Lowest level of a nonomino with attractive walls

· A B C D E
F G H · I ·

In the union of these 9 unit squares, a particle has the energy ∫|∇ψ|² + ∮αψ², so that ∂ψ/∂n + αψ = 0 on the boundary. Here α = −1.5 on every wall. Bound the lowest eigenvalue λ, in the continuum. How does λ respond to a change of one wall?

Bounds are rounded outwards (lower ones down, upper ones up). Gaps come from the printed bounds.

A constant ψ gives λ ≤ (−1.5×18)/9 = −3. Along a straight run of squares, the energy per unit probability is at least the lowest level of an interval with the same length and end coefficients.

direction | runs | length | α at the ends | level ≥
along x | ABCDE | 5 | −1.5, −1.5 | −2.255
along x | FGH | 3 | −1.5, −1.5 | −2.344
along x | I | 1 | −1.5, −1.5 | −3.922
along y | AG, BH, DI | 2 | −1.5, −1.5 | −2.631
along y | C, E, F | 1 | −1.5, −1.5 | −3.922

No square's two runs are cheaper than I's, so slicing gives λ ≥ −6.553.

From above, try a piecewise bilinear ψ with these corner values:

 ·  0  0  0  1  4 20
 0  0  0  0  2  4 20
 0  0  0  0 13 13  ·

Summed over A to I, ∫|∇ψ|² = (0 + 0 + 16 + 40 + 1536 + 0 + 0 + 0 + 610)/6 = 367 and ∫ψ² = (0 + 0 + 28 + 292 + 5952 + 0 + 0 + 0 + 2608)/36 = 740/3. The integral of ψ² is 3161/3 where α = −1.5. So λ ≤ −7281/1480 ≤ −4.919.

Hersch's method gives each shared edge its own number p, and adds p∫ψ² over that edge to the energy on one side and −p∫ψ² on the other, which changes nothing in total. Each square then separates into intervals with these Robin coefficients at their ends (α at walls), and λ is at least the lowest square's level. The table gives each interval's two coefficients and its ground state, with rounded constants and coordinates measured within the square, and adds up the exact levels, each rounded down.

square | x ends: ground state | y ends: ground state | level ≥
A | (−1.5, −1.3): cosh(1.90(1−x) − 0.84) | (0.6, −1.5): cosh(1.56y + 0.41) | −3.620 − 2.434 = −6.054
B | (1.3, −1.9): cosh(1.92x + 0.83) | (1.4, −1.5): cosh(1.51y + 1.7) | −3.671 − 2.267 = −5.938
C | (1.9, −1.5): sinh(1.48x + 1.0) | (−1.5, −1.5): cosh(1.98y − 0.99) | −2.194 − 3.922 = −6.116
D | (1.5, −1.5): exp(1.5x) | (−1.5, −1.5): cosh(1.98y − 0.99) | −2.250 − 3.922 = −6.172
E | (1.5, −1.5): exp(1.5x) | (−1.5, −1.5): cosh(1.98y − 0.99) | −2.250 − 3.922 = −6.172
F | (−1.5, 1.5): exp(−1.5x) | (−1.5, −1.5): cosh(1.98y − 0.99) | −2.250 − 3.922 = −6.172
G | (−1.5, −0.9): cosh(1.78(1−x) − 0.56) | (−1.5, −0.6): cosh(1.72(1−y) − 0.37) | −3.177 − 2.945 = −6.122
H | (0.9, −1.5): cosh(1.54x + 0.67) | (−1.5, −1.4): cosh(1.94(1−y) − 0.91) | −2.362 − 3.763 = −6.125
I | (−1.5, −1.5): cosh(1.98x − 0.99) | (−1.5, 1.5): exp(−1.5y) | −3.922 − 2.250 = −6.172

Hence λ ≥ −6.172, set by D, E, F and I. Subdividing tightens this. Each row below uses the optimal p on its grid for the lower bound, and Rayleigh–Ritz with piecewise biquadratic functions for the upper one. Graded parts grow as 1:3:5:… from both ends.

parts per side | numbers p | functions | lower | upper | gap/(−upper) | time
1 | 9 | 55 | −6.172 | −6.134 | 0.62% | 7 ms
2 equal | 54 | 181 | −6.161 | −6.150 | 0.18% | 20 ms
4 graded | 252 | 649 | −6.1561 | −6.1533 | 0.046% | 30 ms
8 graded | 1080 | 2449 | −6.15454 | −6.15391 | 0.010% | 0.1 s
16 graded | 4464 | 9505 | −6.15413 | −6.15396 | 0.0028% | 0.5 s

With a single wall changed, the same two methods give these enclosures of λ, for seven of the twelve walls.

wall | α | lower | upper
top of F | −1.5 → 0 | −6.155 | −6.153
bottom of C | −1.5 → 0 | −6.149 | −6.148
top of ABCDE | −1.5 → 0 | −6.070 | −6.069
left of F | −1.5 → 0 | −6.155 | −6.153
bottom of FGH | −1.5 → 0 | −6.155 | −6.153
left of I | −1.5 → 0 | −6.078 | −6.077
right of I | −1.5 → 0 | −6.076 | −6.074